Three-spin clusters in a Heisenberg magnet on an infinite decorated chain of three sites per cell

Site i has spin sᵢ and spin vector Sᵢ (ħ = 1). H is the sum of h over all shifts of the site numbers by multiples of 3. Enclose the ground-state energy per cell, e₀, for
  (a) h = S₁·S₃ + S₂·S₃ + 4S₂·S₄ + S₂·S₅ + S₂·S₆, with all spins 1/2
  (b) h = 3S₁·S₃ + 2S₂·S₃ + S₂·S₄ + 2S₂·S₅ + S₂·S₆, with all spins 1/2
  (c) h = S₁·S₃ + 3S₂·S₃ + 2S₂·S₄ + 2S₂·S₅ + 3S₂·S₆, with all spins 1/2
  (d) h = −S₁·S₃ + 2S₂·S₃ + 2S₂·S₄ + 2S₂·S₅ + 4S₂·S₆, with all spins 1/2

Bounds are rounded outwards (lower ones down, upper ones up). Percentages come from the rounded numbers as printed.

(a) Giving each term its own lowest eigenvalue, e₀ ≥ −6. On the doublets of three spins ½, the swaps 2Sᵢ·Sⱼ + ½ act as reflections in mirrors 60° apart. So a cluster with couplings u, v, w has the levels −(u + v + w)/4 ± R/2, with R² = u² + v² + w² − uv − uw − vw, and a quartet at (u + v + w)/4. Translates of a term count as the same term. Split h into these parts:
  S₂·S₃ + (3/2)S₂·S₄ has R² = 1 + 9/4 − 3/2 = 7/4, minimum −5/8 − √7/4
  (3/2)S₂·S₄ + S₂·S₅ has R² = 9/4 + 1 − 3/2 = 7/4, minimum −5/8 − √7/4
  S₂·S₄ + S₂·S₆ + S₄·S₆ has R² = 1 + 1 + 1 − 1 − 1 − 1 = 0, minimum −3/4
The shared terms add up: 3/2 + 3/2 + 1 = 4 for S₂·S₄. So e₀ ≥ −2 − √7/2 ≥ −3.3229.

For an upper bound, take the state, repeated every three sites, with
  the singlet S₂·S₄ = −3/4
  S₃ᶻ = 1/2
A bond between separate factors of the state gives ⟨Sᵢᶻ⟩⟨Sⱼᶻ⟩. This gives ⟨h⟩ = 4·(−3/4) = −3.

Hence −3.3229 ≤ e₀ ≤ −3, a gap of 11% of the trial energy's depth below the spectrum's mean (at 0). A ring of 12 sites gives −3.105 (uncertified).

(b) Term by term, e₀ ≥ −27/4. Split h into these parts:
  2S₁·S₃ + 2S₂·S₃ has R² = 4 + 4 − 4 = 4, minimum −2
  S₂·S₄ + S₂·S₆ + S₄·S₆ has R² = 0, minimum −3/4
  S₂·S₅ + S₅·S₈ has R² = 1 + 1 − 1 = 1, minimum −1
Here 2 + 1 = 3 for S₁·S₃; 1 + 1 = 2 for S₂·S₅. So e₀ ≥ −15/4 = −3.75.

For an upper bound, take the state, repeated every six sites, with
  the singlets S₁·S₃ = S₂·S₅ = S₄·S₆ = −3/4
Two cells give e₀ ≤ [3·(−3/4) + 2·(−3/4) + 3·(−3/4)]/2 = −3.

Hence −3.75 ≤ e₀ ≤ −3, a gap of 25% of the trial energy's depth below the spectrum's mean (at 0). A ring of 12 sites gives −3.438.

(c) Term by term, e₀ ≥ −33/4. Split h into these parts:
  S₂·S₃ + S₂·S₄ has R² = 1, minimum −1
  S₂·S₄ + S₂·S₆ + S₄·S₆ has R² = 0, minimum −3/4
  2S₂·S₅ + 2S₂·S₆ + 2S₅·S₆ has R² = 4 + 4 + 4 − 4 − 4 − 4 = 0, minimum −3/2
Here 1 + 2 = 3 for S₂·S₃, S₂·S₆; 1 + 1 = 2 for S₂·S₄. So e₀ ≥ −13/4 = −3.25.

For an upper bound, take the state, repeated every six sites, with
  S₆ + S₇ (spin 1) and S₄ + S₅ (spin 1) coupled to spin 0, with scalar product −2
  the singlet S₂·S₃ = −3/4
In a group of sites at its largest spin p, Sᵢ acts as sᵢ/p times the group's spin, and an inner bond gives sᵢsⱼ. Two cells give e₀ ≤ [3·(−3/4) − 1/2 + 3·(−1/2) + 2·(−1/2)]/2 = −21/8 = −2.625.

Hence −3.25 ≤ e₀ ≤ −2.625, a gap of 24% of the trial energy's depth below the spectrum's mean (at 0). A ring of 12 sites gives −2.759.

(d) Term by term, e₀ ≥ −31/4. Split h into these parts:
  2S₂·S₄ + 2S₂·S₆ − S₄·S₆ has R² = 4 + 4 + 1 − 4 + 2 + 2 = 9, minimum −9/4
  2S₂·S₅ + 2S₂·S₆ + 2S₅·S₆ has R² = 0, minimum −3/2
Here 2 + 2 = 4 for S₂·S₆. So e₀ ≥ −15/4 = −3.75.

For an upper bound, take the state, repeated every three sites, with
  S₄ + S₆ (spin 1) and S₂ coupled to spin 1/2 up, with scalar product −1 and ⟨S₂ᶻ⟩ = −1/6, ⟨S₄ᶻ⟩ = ⟨S₆ᶻ⟩ = 1/3
The moments follow from a rule: if spins p and q are coupled to total spin S with Sᶻ = S, the first has the mean z component [S(S+1) + p(p+1) − q(q+1)]/(2S + 2). This gives ⟨h⟩ = −1/4 + 2·(−1/6)·(1/3) + 2·(−1/2) + 2·(−1/6)·(−1/6) + 4·(−1/2) = −119/36 ≤ −3.3055.

Hence −3.75 ≤ e₀ ≤ −3.3055, a gap of 13% of the trial energy's depth below the spectrum's mean (at 0). A ring of 12 sites gives −3.482.